Effective mass along ∇z from the ground state's density, in a base-centred monoclinic lattice with space group Cc

In the infinite continuum, H = −∇² + (∇²√ρ)/√ρ has ground state √ρ, where

ρ = 1 + 0.4 C₁ + 0.4 C₂ + 0.1 C₃
C₁ = cos x cos y
C₂ = cos(x − z) sin y
C₃ = sin 2x

The coordinates are the phases of the reciprocal basis vectors, in which ∇² = ∂x² + 0.5∂x∂z + 1.25∂y² + 1.5∂z². For small k along ∇z the lowest band is φ|k|². Bound φ = m/m*, which is also a mean-field condensate's superfluid fraction at this density.

Bounds are rounded outwards (lower ones down, upper ones up). Percentages come from the printed numbers.

For periodic u, the state √ρ exp(iκ(z + u)) has energy κ²J, where J = ⟨ρ|∇(z + u)|²⟩ is a mean over the cell. The best u is exact to order κ², so φ = min J/1.5. Subdividing the cell proves 0.38 ≤ ρ ≤ 1.62, so φ ≥ 0.38. By Cauchy–Schwarz, any conserved current also gives a lower bound. A uniform one gives φ ≥ 1/⟨1/ρ⟩ ≥ 0.90. At fixed z, ρ averages to 1, so no u(z) improves on φ ≤ 1.

Any u has a residual r = ∇·ρ∇(z + u), and correcting it would lower J by exactly ⟨r (−∇·ρ∇)⁻¹ r⟩. Replacing ρ there by its extremes puts the minimum between J − R/0.38 and J − R/1.62, where R = ⟨r (−∇²)⁻¹ r⟩. These 14 waves are needed, with −∇²f = tf:

wave | t | mean square
f₁ = sin x cos y | 2.25 | 1/4
f₂ = sin(x − z) sin y | 3.25 | 1/4
f₃ = cos 2x | 4 | 1/2
f₄ = cos x cos y | 2.25 | 1/4
f₅ = sin 2x | 4 | 1/2
f₆ = cos(x + z) sin y | 4.25 | 1/4
f₇ = sin 2y sin z | 6.5 | 1/4
f₈ = sin(2x − 2z) | 8 | 1/2
f₉ = sin 2x cos 2y | 9 | 1/4
f₁₀ = sin(2x − z) sin 2y | 9.5 | 1/4
f₁₁ = cos 3x cos y | 10.25 | 1/4
f₁₂ = cos(3x − z) sin y | 10.25 | 1/4
f₁₃ = sin(2x − 2z) cos 2y | 13 | 1/4
f₁₄ = sin 4x | 16 | 1/2

∇z·∇C₁ = −0.25 f₁, ∇z·∇C₂ = 1.25 f₂ and ∇z·∇C₃ = 0.5 f₃. So u = 0 has r = −0.1 f₁ + 0.5 f₂ + 0.05 f₃ and R = 0.1²×(1/4)/2.25 + 0.5²×(1/4)/3.25 + 0.05²×(1/2)/4 ≈ 0.02065, giving 0.963 ≤ φ ≤ 0.992. Next vary u in f₁, f₂ and f₃.

−∇·(C₁∇f₁) = (1/2) f₅ + (9/8) f₉
−∇·(C₂∇f₁) = (11/16) f₇ + (17/16) f₁₀
−∇·(C₃∇f₁) = (1/8) f₄ − (17/8) f₁₁
−∇·(C₁∇f₂) = −(15/16) f₇ + (21/16) f₁₀
−∇·(C₂∇f₂) = f₈ − (13/8) f₁₃
−∇·(C₃∇f₂) = (7/8) f₆ − (19/8) f₁₂
−∇·(C₁∇f₃) = f₄ + 3 f₁₁
−∇·(C₂∇f₃) = (5/4) f₆ + (11/4) f₁₂
−∇·(C₃∇f₃) = 4 f₁₄

With coefficients c₁, c₂ and c₃, J = 1.5 + 0.05 c₁ − 0.25 c₂ − 0.05 c₃ + 0.5625 c₁² + 0.8125 c₂² + 2 c₃². Near its minimum, u = −0.04 f₁ + 0.15 f₂ + 0.01 f₃ has J ≈ 1.47938 and
r = −0.01 f₁ + 0.0125 f₂ + 0.01 f₃ − 0.0035 f₄ + 0.008 f₅ − 0.018125 f₆ + 0.06725 f₇ − 0.06 f₈ + 0.018 f₉ − 0.06175 f₁₀ − 0.0205 f₁₁ + 0.024625 f₁₂ + 0.0975 f₁₃ − 0.004 f₁₄.
Then R ≈ 0.000781 (its largest parts being 29% from f₈, 23% from f₁₃ and 22% from f₇), so 0.9848 ≤ φ ≤ 0.9860. The best u has the symmetry of ∇z·∇ρ, and all such waves up to a cutoff give:

symmetrized waves in u | J/1.5 ≤ | φ ≥ | φ ≤ | width/(1 − φ) | time
6 with t ≤ 4 | 0.9863 | 0.9848 | 0.9860 | 8.4% | 0.7 ms
15 with t ≤ 7.25 | 0.98608 | 0.98504 | 0.98584 | 5.6% | 12 ms
35 with t ≤ 12.25 | 0.98581 | 0.98541 | 0.98572 | 2.2% | 1 ms
80 with t ≤ 23 | 0.985651 | 0.985632 | 0.985647 | 0.10% | 10 ms
180 with t ≤ 37.25 | 0.98564316 | 0.98564221 | 0.98564294 | 0.0051% | 21 ms
403 with t ≤ 63.5 | 0.98564275 | 0.98564272 | 0.98564275 | 0.00021% | 39 ms

So 1.01456638 ≤ m*/m ≤ 1.01456642. Second order in ρ − 1 gives 1 − 0.02065/1.5, which is provably too high, by about 4.1% of 1 − φ. Along ∇x, φ lies in [0.9687, 0.9688], so that direction is heavier. Along ∇y, φ lies in [0.9605, 0.9606], so that direction is heavier.

Changing the modulation gives:

ρ | second order | certified φ
1 + 0.2 C₁ + 0.2 C₂ + 0.05 C₃ | 0.9966 | [0.9965, 0.9966]
1 + 0.4 C₂ + 0.1 C₃ | 0.9870 | [0.9866, 0.9867]
1 + 0.4 C₁ + 0.1 C₃ | 0.9991 | [0.9990, 0.9991]
1 + 0.4 C₁ + 0.4 C₂ | 0.9864 | [0.9858, 0.9859]